Finite-size gap criteria for a qutrit chain with a matrix-product ground state

On an infinite chain with the states |0⟩, |1⟩, |2⟩, Ω has amplitudes ⋯A(s₁)A(s₂)⋯, where
A(0) = [[2,0], [0,2]]
A(1) = [[0,1], [−2,0]]
A(2) = [[0,2], [1,0]]
In H = Σhᵢ, each h projects 2 adjacent sites on the kernel of their density matrix in Ω. Bound the bulk gap Δ.

All bounds are rounded outwards (lower ones down, upper ones up). The percentage width comes from the printed bounds, as does the percentage after “at least”, which is rounded down.

The entries of A(s₁)A(s₂) give the 2-site states that occur in Ω:
(1,1): 4|00⟩ − 2|11⟩ + |12⟩ − 4|21⟩ + 2|22⟩
(1,2): 2|01⟩ + 4|02⟩ + 2|10⟩ + 4|20⟩
(2,1): −4|01⟩ + 2|02⟩ − 4|10⟩ + 2|20⟩
(2,2): 4|00⟩ − 2|11⟩ − 4|12⟩ + |21⟩ + 2|22⟩
They span 4 of 9 dimensions. Products of length 2 span all 2×2 matrices and 3 sites have exactly 4 zero-energy states. So on any longer stretch those differ only by their end indices, and Ω is the infinite chain's only one. The range of h is the orthogonal complement, spanned by these orthogonal vectors (squared norms in brackets):
φ₁ = |11⟩ + |22⟩ (2); φ₂ = |00⟩ + |11⟩ − |22⟩ (3); φ₃ = 2|00⟩ − |11⟩ + 4|12⟩ + 4|21⟩ + |22⟩ (38)
φ₄ = |01⟩ − |10⟩ (2)
φ₅ = |02⟩ − |20⟩ (2)

H² is H plus anticommutators, and only those of overlapping terms can be negative. Projectors obey {h₁,h₂} ≥ −c(h₁ + h₂), where c² is the largest eigenvalue x < 1 of h₁h₂. Its distinct blocks with such an x above 0, with the inner products of the unnormalized vectors:
φ₁|0⟩, φ₂|0⟩, φ₃|0⟩, φ₄|1⟩, φ₄|2⟩, φ₅|1⟩, φ₅|2⟩ against |0⟩φ₁, |0⟩φ₂, |0⟩φ₃, |1⟩φ₄, |2⟩φ₄, |1⟩φ₅, |2⟩φ₅: [[0,0,0,−1,0,0,−1], [0,1,2,−1,0,0,1], [0,2,4,1,−4,−4,−1], [1,1,−1,−1,0,0,0], [0,0,4,0,0,−1,0], [0,0,4,0,−1,0,0], [1,−1,1,0,0,0,−1]]; (12996x − 49)(4x − 1)³(x − 1)³ = 0; x = 1/4
φ₁|1⟩, φ₁|2⟩, φ₂|1⟩, φ₂|2⟩, φ₃|1⟩, φ₃|2⟩, φ₄|0⟩, φ₅|0⟩ against |1⟩φ₁, |2⟩φ₁, |1⟩φ₂, |2⟩φ₂, |1⟩φ₃, |2⟩φ₃, |0⟩φ₄, |0⟩φ₅: [[1,0,1,0,−1,4,0,0], [0,1,0,−1,4,1,0,0], [1,0,1,0,−1,−4,1,0], [0,−1,0,1,4,−1,0,1], [−1,4,−1,4,17,0,2,0], [4,1,−4,−1,0,17,0,2], [0,0,−1,0,−2,0,−1,0], [0,0,0,−1,0,−2,0,−1]]; (3249x − 256)²(4x − 1)²(x − 1)⁴ = 0; x = 1/4
So c ≤ 1/2: H² ≥ (1 − 2c)H just fails.

Finite-size criteria. Let εₘ be the least nonzero level of m consecutive terms. Here ε₅ ≥ 0.3061, so for weights wⱼ the translates of (Σwⱼhⱼ)² sum to at least ε₅(Σwⱼ)²H/5, by Cauchy–Schwarz. That sum counts the products of terms n apart with weight qₙ = Σwⱼwⱼ₊ₙ. Compared with q₁H², it lacks only products of commuting terms, which are ≥ 0, and h² = h bounds its excess.
Knabe's flat weights: w = (1, 1, 1, 1, 1), q = (5, 4, 3, 2, 1), so 4H² + H ≥ (5²/5)·0.3061H, and Δ ≥ 0.132.
Gosset and Mozgunov's j(m + 1 − j): w = (5, 8, 9, 8, 5), q = (259, 224, 154, 80, 25), so 224H² + 35H ≥ (35²/5)·0.3061H, and Δ ≥ 0.178.

The transfer map E(X) = ΣA(s)XA(s)ᵀ is [[4,5], [5,4]] on X₁₁,X₂₂ and 4 on X₁₂ (likewise transposed). From (x + 1)(x − 4)²(x − 9) = 0 its top eigenvalue is λ = 9, with left eigenvector L = diag(1, 1) and right R = diag(1, 1). The next in modulus is 4, so the correlation length is 1.23.

Upper bound. Superpose, with phases zˣ = e^(ikx), the states in which site x has B in place of A, where B(0) = 2e₁₂, B(1) = −2e₂₂, B(2) = e₁₁ in matrix units eᵢⱼ. A term of H feels only the copies with B under it, and each φ contributes:
φ | N = ⟨φ|BA + zAB⟩ | tr(N†LNR)/‖φ‖²
φ₁ | (2−2z)e₁₂ + (4+z)e₂₁ | 25/2
φ₂ | (2+2z)e₁₂ + (4−z)e₂₁ | 25/3
φ₃ | (14−6z)e₁₂ + (−12−7z)e₂₁ | 425/38
φ₄ | −4e₁₁ + 4e₂₂ | 16
φ₅ | 2ze₁₁ − 2ze₂₂ | 4
The sum 2965/57, over λ²tr(LR) = 162, is the energy per site: 2965/9234 at k = 0. Copies 0,1,2,3 sites apart overlap by 1/2, 2/9, 8/81, 32/729, and the Fourier sum of all overlaps is the squared norm per site, 13/10. So Δ ≤ 0.247. The single mode Σₓe^(ikx)(Oₓ − ⟨O⟩)Ω with O = |0⟩⟨1| and k = 0 gives 0.514. Optimizing B on 1, 2, 3, 4, 5 sites (8, 24, 72, 216, 648 parameters, 2 s) gives Δ ≤ 0.247, 0.2385, 0.2380, 0.2380, 0.2380 at k = 0.

The lower bounds from each length follow. A semidefinite program also finds a γ for which H² − γH splits into positive m-term pieces and positive distant products, so Δ ≥ γ.
m | largest matrix | εₘ ≥ | Knabe | Gosset–Mozgunov | unknowns in the program | γ | seconds
2 | 14 | 1/2 | none | none | 8 | none | <0.01
3 | 41 | 0.3829 | 0.0743 | 0.115 | 144 | 0.200 | 0.05
4 | 122 | 0.3329 | 0.110 | 0.158 | 1521 | 0.2306 | 1
5 | 365 | 0.3061 | 0.132 | 0.178 | – | not run | 0.09

So 0.2306 ≤ Δ ≤ 0.2380, a width of 3.1% of the upper bound. The level ε₅ exceeds Δ by at least 28%.

Multiplying A(2) by t and rebuilding h gives these brackets, from γ on 4 terms and B on 4 sites:
t | correlation length | Δ
1/3 | 9.26 | 0.00532 to 0.00581
1/2 | 4.37 | 0.0241 to 0.0256
1 | 1.23 | 0.230 to 0.238
2 | 2.23 | 0.0846 to 0.0908
3 | 3.85 | 0.0235 to 0.0327